Klein–Gordon levels of a spinless particle in the cut-off Coulomb potential, from both sides

In the continuum in three dimensions (ħ = c = 1, unit mass), (E − V)²ψ = (1 − ∇²)ψ with V = −1.2/(r + 3). Bound the lowest positive E for ℓ = 0, ℓ = 1 and ℓ = 2. Errors are relative to the binding energy 1 − E.

Bounds are rounded outwards (lower ones down, upper ones up). Errors come from the printed numbers.

In each sector, and for any φ(r), completing a square gives 1 − ∇² ≥ M = 1 + φ′ + (2ℓ + 2)φ/r − φ². A solution needs (E − V)² ≥ M somewhere, and V ≤ 0, so E ≥ inf L with L = V + √M. From above, a trial energy E < 1 is at or above the level once ⟨(E − V)²⟩ ≥ 1 + ⟨p²⟩ in some state, so any reduced radial function u gives E ≤ ⟨V⟩ + √(1 + ⟨p²⟩ − ⟨V²⟩ + ⟨V⟩²). From a simple start, and with coefficients from convex optimization, each step adds the term that does best and can be rounded and proved in interval arithmetic, with near ties going to the shorter formula. A few of the others, picked by rank, are compared with it, using unrounded and uncertified optima. The tables give L at a few radii, the lower bound's error, and the time to round and prove it. Errors are measured from the middle of a validated node count's interval.

Take ℓ = 0.
1. With φ = 0.3, M = 0.6/r + 0.91 and L ≥ 0.853, tightest at r ≈ 2.8.
2. Adding 1/(2 + r) removes 92% of the error. That gain would be 96% as large with r/√(25 + r²) and 45% with r e^(−0.5r). With φ = 0.47 − 0.94/(2 + r), M = 0.94/r + 0.7791 − 1.88/(r(2 + r)) + 0.8836/(2 + r) + 0.0564/(2 + r)² and L ≥ 0.87, tightest at r ≈ 4.1.
3. Adding 1/(1 + r) removes 94% of the error. That gain would be 97% as large with e^(−r) and 59% with r e^(−r). With φ = 0.488 − 1.28/(2 + r) + 0.1727/(1 + r), M = 0.976/r + 0.761856 + 0.3454/(r(1 + r)) − 0.1685552/(1 + r) − 2.56/(r(2 + r)) + 1.24928/(2 + r) − 0.20252529/(1 + r)² + 0.442112/((1 + r)(2 + r)) − 0.3584/(2 + r)² and L ≥ 0.871463, tightest at r ≈ 1.3 and 4.7.
4. Adding e^(−0.2r) removes 82% of the error. That gain would be 99% as large with r/√(4 + r²) and 56% with 1/(5 + r). With φ = 0.483 − 1.087/(2 + r) + 0.0895/(1 + r) − 0.02405e^(−0.2r), φ′ + 2φ/r = 0.966/r − 1.087(4 + r)/(r(2 + r)²) + 0.0895(2 + r)/(r(1 + r)²) + 0.00481(r − 10)e^(−0.2r)/r and L ≥ 0.871543, tightest at r ≈ 3.0 and 7.4.
A node count gives 0.8715602 < E < 0.8715603.
step | L(0.8) | L(2.2) | L(4.1) | L(6.7) | L(10) | error | time
1 | 0.973 | 0.857 | 0.859 | 0.876 | 0.893 | 14% | 10 ms
2 | 0.8832 | 0.8722 | 0.8700 | 0.8710 | 0.8728 | 1.2% | 0.2 s
3 | 0.872019 | 0.871534 | 0.871470 | 0.871506 | 0.871660 | 0.076% | 0.1 s
4 | 0.871551 | 0.871556 | 0.871550 | 0.871546 | 0.871577 | 0.013% | 0.2 s
u = r e^(−0.31r) has ⟨p²⟩ = 0.0961, ⟨V⟩ ≈ −0.17158 and ⟨V²⟩ ≈ 0.03269, so the root is about 1.04539 and E ≤ 0.8739 (1.8%). u = r e^(−0.396√(r² + 9)) has ⟨p²⟩ ≈ 0.0962904, ⟨V⟩ ≈ −0.1741836 and ⟨V²⟩ ≈ 0.0329765, so the root is about 1.0457791 and E ≤ 0.871596 (0.028%). The Schrödinger level, near 0.87385 with its rest mass, is too high by about 1.8%.

Take ℓ = 1. As V ≥ −1.2/r, N = ½ + √(2.25 − 1.44) ≈ 1.40000 gives E ≥ N/√(N² + 1.44) ≥ 0.759 (222%).
1. With φ = 0.3, M = 1.2/r + 0.91 and L ≥ 0.9198, tightest at r ≈ 6.7.
2. Adding r/(4 + r²) removes 93% of the error. That gain would be 99.9% as large with e^(−0.2r). With φ = 0.365 − 0.618r/(4 + r²), M = 1.46/r + 0.866775 − 3.09/(4 + r²) + 0.45114r/(4 + r²) + 0.854076r²/(4 + r²)² and L ≥ 0.92468, tightest at r ≈ 3.4 and 8.8.
3. Adding r/(2 + r) removes 67% of the error. That gain would be 92% as large with r e^(−2r). With φ = 0.02 − 0.1r/(4 + r²) + 0.3527r/(2 + r), M = 0.08/r + 0.9996 + 1.7635/(2 + r) − 0.014108r/(2 + r) − 0.5/(4 + r²) + 0.004r/(4 + r²) − 0.3527r/(2 + r)² − 0.12439729r²/(2 + r)² + 0.07054r²/((2 + r)(4 + r²)) + 0.19r²/(4 + r²)² and L ≥ 0.92493, tightest at r ≈ 2.4 and 7.8.
A node count gives 0.9250524 < E < 0.9250525.
step | L(2) | L(4.9) | L(7.9) | L(12) | L(20) | error | time
1 | 0.9888 | 0.9228 | 0.9204 | 0.9250 | 0.9327 | 7.0% | 10 ms
2 | 0.93332 | 0.92489 | 0.92471 | 0.92487 | 0.92586 | 0.50% | 70 ms
3 | 0.92509 | 0.92508 | 0.92494 | 0.92511 | 0.92566 | 0.16% | 0.1 s
u = r² e^(−0.28r) has ⟨p²⟩ = 49/625 = 0.0784, ⟨V⟩ ≈ −0.112139 and ⟨V²⟩ ≈ 0.014020, so the root is about 1.037764 and E ≤ 0.92563 (0.77%). u = r² e^(−0.329√(r² + 16)) has ⟨p²⟩ ≈ 0.0823236, ⟨V⟩ ≈ −0.1146874 and ⟨V²⟩ ≈ 0.0143903, so the root is about 1.0397531 and E ≤ 0.925066 (0.018%).

Take ℓ = 2. As V ≥ −1.2/r, N = ½ + √(6.25 − 1.44) ≈ 2.69317 gives E ≥ N/√(N² + 1.44) ≥ 0.9134 (82%).
1. With φ = 0.26, M = 1.56/r + 0.9324 and L ≥ 0.9507, tightest at r ≈ 11.
2. Adding r/√(100 + r²) removes 94% of the error. That gain would be 99.5% as large with r/(4 + r²). With φ = 0.15 + 0.1333r/√(100 + r²), M = 0.9/r + 0.9775 + 0.9331/√(100 + r²) − 0.03999r/√(100 + r²) − 0.01776889r²/(100 + r²) − 0.1333r²/(100 + r²)^(3/2) and L ≥ 0.95243, tightest at r ≈ 15.
3. Adding 1/(2 + r) removes 75% of the error. That gain would be 49% as large with r/(4 + r²). With φ = 0.262 + 0.0355r/√(100 + r²) − 0.524/(2 + r), φ′ + 6φ/r = 1.572/r + 0.071(350 + 3r²)/(100 + r²)^(3/2) − 0.524(12 + 5r)/(r(2 + r)²) and L ≥ 0.952514, tightest at r ≈ 6.2 and 14.
A node count gives 0.95254186 < E < 0.95254187.
step | L(5) | L(8.7) | L(13) | L(18) | L(30) | error | time
1 | 0.9655 | 0.9518 | 0.9509 | 0.9523 | 0.9558 | 3.9% | 20 ms
2 | 0.95324 | 0.95248 | 0.95245 | 0.95248 | 0.95322 | 0.24% | 70 ms
3 | 0.952561 | 0.952536 | 0.952517 | 0.952541 | 0.952815 | 0.059% | 0.2 s
u = r³ e^(−0.25r) has ⟨p²⟩ = 1/16 = 0.0625, ⟨V⟩ ≈ −0.077771 and ⟨V²⟩ ≈ 0.006688, so the root is about 1.030466 and E ≤ 0.95270 (0.33%). u = r^3.47 e^(−0.292r) has ⟨p²⟩ ≈ 0.06399412, ⟨V⟩ ≈ −0.07868264 and ⟨V²⟩ ≈ 0.00675619, so the root is about 1.03122688 and E ≤ 0.9525443 (0.0051%).

Without the node counts, the best bounds above put the steps from one of these levels to the next between 0.05333 and 0.05353, and between 0.02744 and 0.02762.